An off-centre donor in a flat parabolic wire and a perpendicular magnetic field

The confinement has ω_x = 2, and B = 1 lies along z. In effective atomic units and without spin, H = ½(p + A)² + 2(x − 0.5)² − 1/r, with A = (0, x). Enclose E, the lowest level, in the 2D continuum.

Bounds, including intermediate ones, are rounded outwards (lower ones down, upper ones up), and each ε up to which W ≥ 0 is proved is rounded down. Gaps and percentages come from the printed numbers.

Expanded, H = H₀ − 1/r with H₀ = ½p² + 2.5x² − 2x + x p_y + 0.5. Its normal modes have Ω⁴ − 5Ω² = 0, or Ω = 0 and 2.236. So its spectrum starts at E₀ ≈ 1.118.

By the diamagnetic inequality, 0.47(p + A)² − 1/r ≥ −2/0.94. The rest of H is at least 0.246, so E ≥ −1.882. Giving 0.325p² to the attraction puts its level n = 1/2 at −2/0.65. Then H₀ − 0.325p² has Ω⁴ − 1.75Ω² = 0, or Ω = 0 and 1.323; and a classical minimum of −13/30, so it's at least 0.228. Together, E ≥ −2.849. From above, the trial function e^(−λr) with n, m = 1/2, 0 has ⟨H⟩ = 0.5λ² − 2λ + 0.5 + 1.875/λ², and λ = 2.3 gives E ≤ −1.100.

To prove E ≥ ε, show that H − ε has no negative eigenvalue. For a share t of the kinetic energy, write H − ε = [t(p² + λ²)/2 − 1/r] + W. The bracket is diagonal in the Sturmians, which are Coulomb functions with the common exponent λ and ⟨1/r⟩ = 1. Its entries are tλn − 1, with n = radial nodes + |m| + ½, so only the first few are negative. If W ≥ 0, then W ≥ WP(PWP)⁻¹PW for any projector P (Aronszajn), and with P on a few Sturmians that leaves a finite matrix. For one function φ, with w = ⟨s, Wφ⟩ on each Sturmian s, the determinant changes sign, so that one negative eigenvalue is lifted, if ⟨φ, Wφ⟩ + Σw²/(tλn − 1) < 0. Sturmians left out of a table have w = 0.

Take t = 0.46, λ = 3 and ε = −1.44. Then H₀ − 0.23p² has Ω⁴ − 2.7Ω² = 0, or Ω = 0 and 1.643168; and a classical minimum of −23/170, so it's at least 0.68628. That is at least ε + tλ²/2 = 0.63, so W ≥ 0. For the single Sturmian φ with n, m = 1/2, 0,
  Wφ = [0.81/r − 2.56 + 2.5x² − 2x + x p_y]φ.
The table has each operator's element between s and φ at λ = 1. By scaling, w is their sum with the weights −2.56/3 ≈ −0.853333, 2.5/3³ ≈ 0.0925926, −2/3² ≈ −0.222222 and 1/3 ≈ 0.333333, plus 0.81 for s = φ.
s (n, m) | overlap | x² | x | x p_y | w | tλn − 1 | w²/(tλn − 1)
1/2, 0 | 1/2 | 3/8 | 0 | 0 | 0.41806 | −0.31 | −0.56379
3/2, 0 | −1/2 | −9/8 | 0 | 0 | 0.32250 | 1.07 | 0.097202
3/2, 1 | 0 | 0 | 3√2/8 | 0 | −0.11785 | 1.07 | 0.012980
3/2, −1 | 0 | 0 | 3√2/8 | 0 | −0.11785 | 1.07 | 0.012980
5/2, 0 | 0 | 9/8 | 0 | 0 | 0.10417 | 2.45 | 0.0044291
5/2, 1 | 0 | 0 | −√6/8 | 0 | 0.068041 | 2.45 | 0.00189
5/2, −1 | 0 | 0 | −√6/8 | 0 | 0.068041 | 2.45 | 0.00189
5/2, 2 | 0 | 5√6/16 | 0 | √6/8 | 0.17294 | 2.45 | 0.012207
5/2, −2 | 0 | 5√6/16 | 0 | −√6/8 | −0.031186 | 2.45 | 3.97e-4
7/2, 0 | 0 | −3/8 | 0 | 0 | −0.034722 | 3.83 | 3.15e-4
7/2, 2 | 0 | −√30/16 | 0 | 0 | −0.031697 | 3.83 | 2.62e-4
7/2, −2 | 0 | −√30/16 | 0 | 0 | −0.031697 | 3.83 | 2.62e-4
The last column and ⟨φ, Wφ⟩ = 0.41806 add up to −9.2e-4 < 0. That lifts the bracket's only negative entry, so E ≥ −1.44.

A mixture φ = Σ c·s does better, at t = 0.58, λ = 2.5 and ε = −1.37. Then H₀ − 0.29p² has Ω⁴ − 2.1Ω² = 0, or Ω = 0 and 1.44914; and a classical minimum of −29/110, so it's at least 0.46093. That covers ε + tλ²/2 = 0.4425. With ⟨X⟩ for ⟨s, Xφ⟩ at λ = 2.5,
  w = ⟨s, Wφ⟩ = 1.05·n·c − 1.255⟨1⟩ + 2.5⟨x²⟩ − 2⟨x⟩ + ⟨x p_y⟩.
s (n, m) | c | ⟨1⟩ | ⟨x²⟩ | ⟨x⟩ | ⟨x p_y⟩ | w | tλn − 1 | w²/(tλn − 1)
1/2, 0 | 20 | 4.000 | 0.4800 | 0.1697 | 0 | 6.341 | −0.275 | −146.2
3/2, 0 | 0 | −4.000 | −1.440 | −0.5091 | 0 | 2.438 | 1.175 | 5.059
3/2, 1 | 1 | 0.6000 | 0.3600 | 1.697 | 0.3000 | −1.372 | 1.175 | 1.602
3/2, −1 | 1 | 0.6000 | 0.3600 | 1.697 | −0.3000 | −1.972 | 1.175 | 3.310
5/2, 0 | 0 | 0 | 1.440 | 0.5091 | 0 | 2.582 | 2.625 | 2.540
5/2, 1 | 0 | −0.34641 | −0.62354 | −0.97980 | −0.34641 | 0.4891 | 2.625 | 0.091
5/2, −1 | 0 | −0.3464 | −0.6235 | −0.9798 | 0.3464 | 1.182 | 2.625 | 0.53
5/2, 2 | 0 | 0 | 0.9798 | 0.3464 | 2.449 | 4.206 | 2.625 | 6.739
5/2, −2 | 0 | 0 | 0.97980 | 0.34641 | −2.4495 | −0.6928 | 2.625 | 0.18
7/2, 0 | 0 | 0 | −0.4800 | −0.1697 | 0 | −0.8606 | 4.075 | 0.18
7/2, 1 | 0 | 0 | 0.4409 | 0 | 0.1225 | 1.225 | 4.075 | 0.37
7/2, −1 | 0 | 0 | 0.4409 | 0 | −0.1225 | 0.9798 | 4.075 | 0.24
7/2, 2 | 0 | 0 | −0.4382 | −0.1549 | 0 | −0.7857 | 4.075 | 0.15
7/2, −2 | 0 | 0 | −0.4382 | −0.1549 | 0 | −0.7857 | 4.075 | 0.15
7/2, 3 | 0 | 0 | 0.2656 | 0 | 0.4743 | 1.138 | 4.075 | 0.32
7/2, −3 | 0 | 0 | 0.2656 | 0 | −0.4743 | 0.1897 | 4.075 | 0.0088
9/2, 1 | 0 | 0 | −0.11384 | 0 | 0 | −0.2846 | 5.525 | 0.015
9/2, −1 | 0 | 0 | −0.11384 | 0 | 0 | −0.2846 | 5.525 | 0.015
9/2, 3 | 0 | 0 | −0.1004 | 0 | 0 | −0.2510 | 5.525 | 0.011
9/2, −3 | 0 | 0 | −0.1004 | 0 | 0 | −0.2510 | 5.525 | 0.011
Here Σ cw = 123.5 and the last column sums to −124.7. Their total is negative, so E ≥ −1.37.

Now P takes all Sturmians with n ≤ N. The upper bound is Rayleigh–Ritz's in the same shells, with its own λ, and both are checked in interval arithmetic.
N | functions | λ | t | lower | upper | gap/binding | seconds, given λ
1/2 | 1 | 2.7 | 0.53 | −1.42 | −1.10 | 0.13 | 0.01
3/2 | 4 | 2.4 | 0.6 | −1.361 | −1.230 | 0.054 | 0.01
5/2 | 9 | 3 | 0.448 | −1.318 | −1.289 | 0.012 | 0.02
9/2 | 25 | 3 | 0.44 | −1.3071 | −1.3037 | 0.0014 | 0.02
13/2 | 49 | 3 | 0.44 | −1.30532 | −1.30496 | 1.5e-4 | 0.02
19/2 | 100 | 4 | 0.27 | −1.305104 | −1.3050891 | 6.1e-6 | 0.04
27/2 | 196 | 5 | 0.18 | −1.30509349 | −1.30509306 | 1.8e-7 | 0.08
With E₀ ≈ 1.118033989, the binding energy obeys 2.42312704 ≤ E₀ − E ≤ 2.42312748, and relative gaps use its lower end. The earlier lower bounds fall short of the best upper one by 24% (diamagnetic inequality), 64% (shared kinetic energy), 5.6% (one-function projection) and 2.7% (mixture). For a host like GaAs (mass 0.067, permittivity 12.5) the energy unit is 11.7 meV, so this level lies about 28.4 meV below E₀ at 6.75 T.

Perturbation theory from −2 adds 0.96875 at first order, and −0.2426 (|m| = 0), −21/64 (|m| = 1) and −0.1766 (|m| = 2) at second order. Its total, −1.779, is below the best lower bound by 20% of the binding energy.

Keeping only the lowest angular momenta, at N = 13/2 and the same λ, with t searched afresh:
max abs(m) | its weight in ψ at N = 27/2 (uncertified) | lower | upper
0 | 0.9583 | −1.368 | −1.13
1 | 0.0329 | −1.332 | −1.256
2 | 0.0081 | −1.3107 | −1.2993
3 | 4.1e-4 | −1.3068 | −1.3028
4 | 2.3e-4 | −1.30580 | −1.30453

At N = 13/2 and λ = 3, a small t leaves more Sturmians with tλn < 1, and a large t makes W ≥ 0 fail sooner:
t | 1/(tλ) | W ≥ 0 is proved up to ε = | lower
0.04 | 8.33 | 0.910 | none found
0.1 | 3.33 | 0.596 | −1.3080
0.2 | 1.67 | 0.066 | −1.30601
0.44 | 0.758 | −1.266 | −1.30532
0.61 | 0.546 | −2.368 | −2.37

The best Ritz function's moments (uncertified), with the first trial's in brackets, are ⟨1/r⟩ ≈ 4.18 (4.60), ⟨x²⟩ ≈ 0.149 (0.142), ⟨y²⟩ ≈ 0.169 (0.142), ⟨x⟩ ≈ 0.129 (0) and ⟨L_z⟩ ≈ −0.00243 (0).

Varying a factor on the confining frequencies:
factor | E₀ | binding at least | at most
0.3 | 0.5831 | 2.4652 | 2.4653
0.7 | 0.8602 | 2.4631 | 2.4632
1 | 1.118 | 2.4231 | 2.4232
1.4 | 1.487 | 2.3258 | 2.3260

The lowest level of H + gx is concave in g, and its slope is the mean ⟨x⟩. So the chords between lower bounds at ±g and E ≤ −1.30509306 enclose that mean.
g | lower at g | lower at −g | mean ≥ | ≤
0.6 | −1.24147728 | −1.39772254 | 0.106 | 0.155
0.06 | −1.29752560 | −1.31294856 | 0.1261 | 0.1310
0.006 | −1.30432387 | −1.30586597 | 0.12819 | 0.12882